Choosing moments to bound the energy of a seven-site cluster with 11 bonds in the attractive Hubbard model

The seven sites have one orbital each, and the 11 bonds are 1–2–…–7, 1–4, 1–5, 2–4, 2–5 and 3–5. The Hamiltonian is H = −t Σ hᵢⱼ + U Σ nᵢ↑nᵢ↓, where hᵢⱼ = Σσ (c†ᵢσ cⱼσ + h.c.) hops along a bond. Here t = 1 and U = −2, so energies are in units of t.

E₀ is the lowest energy of this finite lattice model with four electrons. Which of nine families of constraints raise a lower bound on it most cheaply?

Bounds are rounded outwards (lower ones down, upper ones up). Unless stated otherwise, gaps and percentages come from the printed numbers.

The one-electron levels are −3.716, −1.137, 0, 0.517, 1, 1.480 and 1.855, so four free electrons close a shell below a gap of 1.137, at a total of −9.71. With the interaction, the best determinant found gives E₀ ≤ −11.12100, and a Lanczos vector of spin 0 over 441 determinants gives E₀ ≤ −11.36266. Their difference, 0.24166, serves as the correlation energy.

A ground state makes the matrix ⟨A†B⟩ positive semidefinite for A, B in any list of operators, and has ⟨A†(Σnᵢ − 4)⟩ = 0, so the least ⟨H⟩ under these conditions is a lower bound. The first list has 1, cᵢσ, nᵢ, nᵢ↑nᵢ↓, cᵢ↑cᵢ↓, the spins Sᵢ and their adjoints. Averaging over spin rotations and the four permutations of the sites that preserve H leaves 92 unknown moments, and the bound is −13.70548, which up to rounding is the free value plus U for two pairs. No state has the optimal moments found. They make site 6 empty, single and double with probabilities p₀ = 0.471, p₁ = 0.000 and p₂ = 0.529, for which Cauchy–Schwarz limits √(⟨h₅₆⟩² + ⟨h₆₇⟩²) to √(8p₁)(√p₀ + √p₂) = 0.00, yet they have √(0.810² + 1.809²) = 1.98.

At site 1 the equations of motion are
  [c₁↑, H] = −c₂↑ − c₄↑ − c₅↑ − 2n₁↓c₁↑,
  [n₁↓c₁↑, H] = −2n₁↓c₁↑ − (n₁↓c₂↑ − S⁻₁c₂↓ + c†₂↓c₁↑c₁↓) − (n₁↓c₄↑ − S⁻₁c₄↓ + c†₄↓c₁↑c₁↓) − (n₁↓c₅↑ − S⁻₁c₅↓ + c†₅↓c₁↑c₁↓).
They suggest some of these nine candidates, each taken together with adjoints, spin-rotated images and i ↔ j:
- Hubbard operators: nᵢ↓cᵢ↑ on the 7 sites
- bond hops: c†ᵢσ cⱼσ′ on the 11 bonds
- bond pairs: cᵢσ cⱼσ′ on the 11 bonds
- spin-dressed electrons: Sᶻᵢcⱼ↑ + S⁻ᵢcⱼ↓ on the 11 bonds
- pair-dressed holes: c†ⱼ↓cᵢ↑cᵢ↓ on the 11 bonds
- spin-3/2 operators: S⁺ᵢcⱼ↓ on the 11 bonds
- distant pair dressings: c†ₖ↓cᵢ↑cᵢ↓ on the 6 pairs i, k two bonds apart
- three-site density matrices: ρ ⪰ 0 on the 15 connected triples
- stationarity conditions: ⟨[H, A†B]⟩ = 0, true of any eigenstate, for A and B of the form cᵢ↑ or nᵢ↓cᵢ↑

Each round tries every candidate left. The table gives the share of the remaining gap that it closes, and in brackets the moments that it adds. Of those that close at least 2% and a third of the round's largest share, the best per added moment is kept. A row ends when its family is kept. We stop after four rounds. Figures for sets whose bounds aren't printed use unrounded values.

candidate | round 1 | round 2 | round 3 | round 4
Hubbard operators | 96% (34)
bond hops | 94% (131) | 47% (120) | 38% (93) | 8% (93)
bond pairs | 0% (75) | 0% (64) | 0% (52) | 0% (52)
spin-dressed electrons | 71% (128) | 65% (141)
pair-dressed holes | 0% (114) | 45% (145) | 58% (193) | 33% (193)
spin-3/2 operators | 0% (109) | 0% (97) | 61% (23)
distant pair dressings | 0% (55) | 26% (74) | 24% (125) | 16% (125)
three-site density matrices | 93% (468) | 79% (440) | 89% (360) | 75% (360)
stationarity conditions | 0% (42) | 2% (30) | 7% (30) | 6% (30)

round | added | moments | largest block | seconds for the kept set | E₀ ≥ | gap/correlation energy
1 | Hubbard operators | 126 | 10 | 0.05 | −11.44898 | 36%
2 | spin-dressed electrons | 267 | 21 | 0.1 | −11.39297 | 13%
3 | spin-3/2 operators | 290 | 21 | 0.2 | −11.37457 | 4.9%
4 | three-site density matrices | 650 | 21 | 0.7 | −11.36561 | 1.2%

The pair-dressed holes work together with the Hubbard operators: they raise the bound by under 0.001 in round 1, but by 0.039 in round 2. Once the Hubbard operators are in, the gain from bond hops falls from 2.202 to 0.041. Leaving one family out of the final set multiplies its gap by 13 (Hubbard operators), 3.9 (spin-dressed electrons), 1.11 (spin-3/2 operators) and 4.0 (three-site density matrices).

Here are some uncertified moments of the optima found, beside the symmetry-averaged trial state's. Spin correlations are left out where the energy needn't fix them yet.

moment | round 1 | round 2 | round 4 | trial state
⟨n₁⟩ | 0.350 | 0.310 | 0.301 | 0.300
⟨n₂⟩ | 0.482 | 0.481 | 0.483 | 0.482
⟨n₅⟩ | 0.564 | 0.554 | 0.544 | 0.543
⟨n₆⟩ | 1.070 | 1.141 | 1.161 | 1.163
⟨n₇⟩ | 0.702 | 0.724 | 0.727 | 0.729
⟨n₁↑n₁↓⟩ | 0.071 | 0.043 | 0.036 | 0.035
⟨n₂↑n₂↓⟩ | 0.086 | 0.083 | 0.080 | 0.080
⟨n₅↑n₅↓⟩ | 0.114 | 0.103 | 0.097 | 0.096
⟨n₆↑n₆↓⟩ | 0.389 | 0.420 | 0.423 | 0.423
⟨n₇↑n₇↓⟩ | 0.233 | 0.232 | 0.227 | 0.227
⟨h₁₂⟩ | 0.755 | 0.750 | 0.750 | 0.751
⟨h₁₅⟩ | 0.698 | 0.691 | 0.692 | 0.692
⟨h₂₄⟩ | 0.936 | 0.944 | 0.950 | 0.950
⟨h₂₅⟩ | 0.836 | 0.845 | 0.852 | 0.854
⟨h₅₆⟩ | 0.744 | 0.749 | 0.718 | 0.713
⟨S₁·S₂⟩ | – | −0.049 | −0.049 | −0.049
⟨S₁·S₅⟩ | – | −0.041 | −0.042 | −0.042
⟨S₂·S₄⟩ | – | −0.072 | −0.074 | −0.074
⟨S₂·S₅⟩ | – | −0.060 | −0.061 | −0.061

The mean occupations per one-electron orbital, each rounded on its own, are:

level | round 1 | round 2 | round 4 | trial state
−3.716 | 1.986 | 1.980 | 1.980 | 1.980
−1.137 | 1.805 | 1.874 | 1.900 | 1.904
0.000 | 0.094 | 0.022 | 0.007 | 0.005
0.517 | 0.082 | 0.078 | 0.063 | 0.062
1.000 | 0.014 | 0.009 | 0.008 | 0.007
1.480 | 0.009 | 0.015 | 0.017 | 0.018
1.855 | 0.009 | 0.021 | 0.024 | 0.024

With the multipliers checked in interval arithmetic, the families kept give −11.36561 ≤ E₀ ≤ −11.36266. For other values of U, here is the bracket with the first list and Hubbard operators, and the share of it that one more family closes.

U | −8 | 1 | 2 | 4 | 8 | 16
E₀ ≤ | −19.297 | −9.097 | −8.619 | −7.948 | −7.228 | −6.636
E₀ ≥ | −19.756 | −9.131 | −8.755 | −8.364 | −7.957 | −7.563
bond hops | 21% | 54% | 54% | 45% | 37% | 32%
bond pairs | 0% | 0% | 4% | 13% | 7% | 2%
spin-dressed electrons | 25% | 85% | 88% | 89% | 86% | 78%
pair-dressed holes | 28% | 42% | 46% | 33% | 20% | 15%
spin-3/2 operators | 0% | 0% | 0% | 0% | 0% | 0%
distant pair dressings | 19% | 12% | 13% | 15% | 13% | 11%
three-site density matrices | 81% | 84% | 85% | 86% | 84% | 81%
stationarity conditions | 5% | 2% | 3% | 6% | 7% | 11%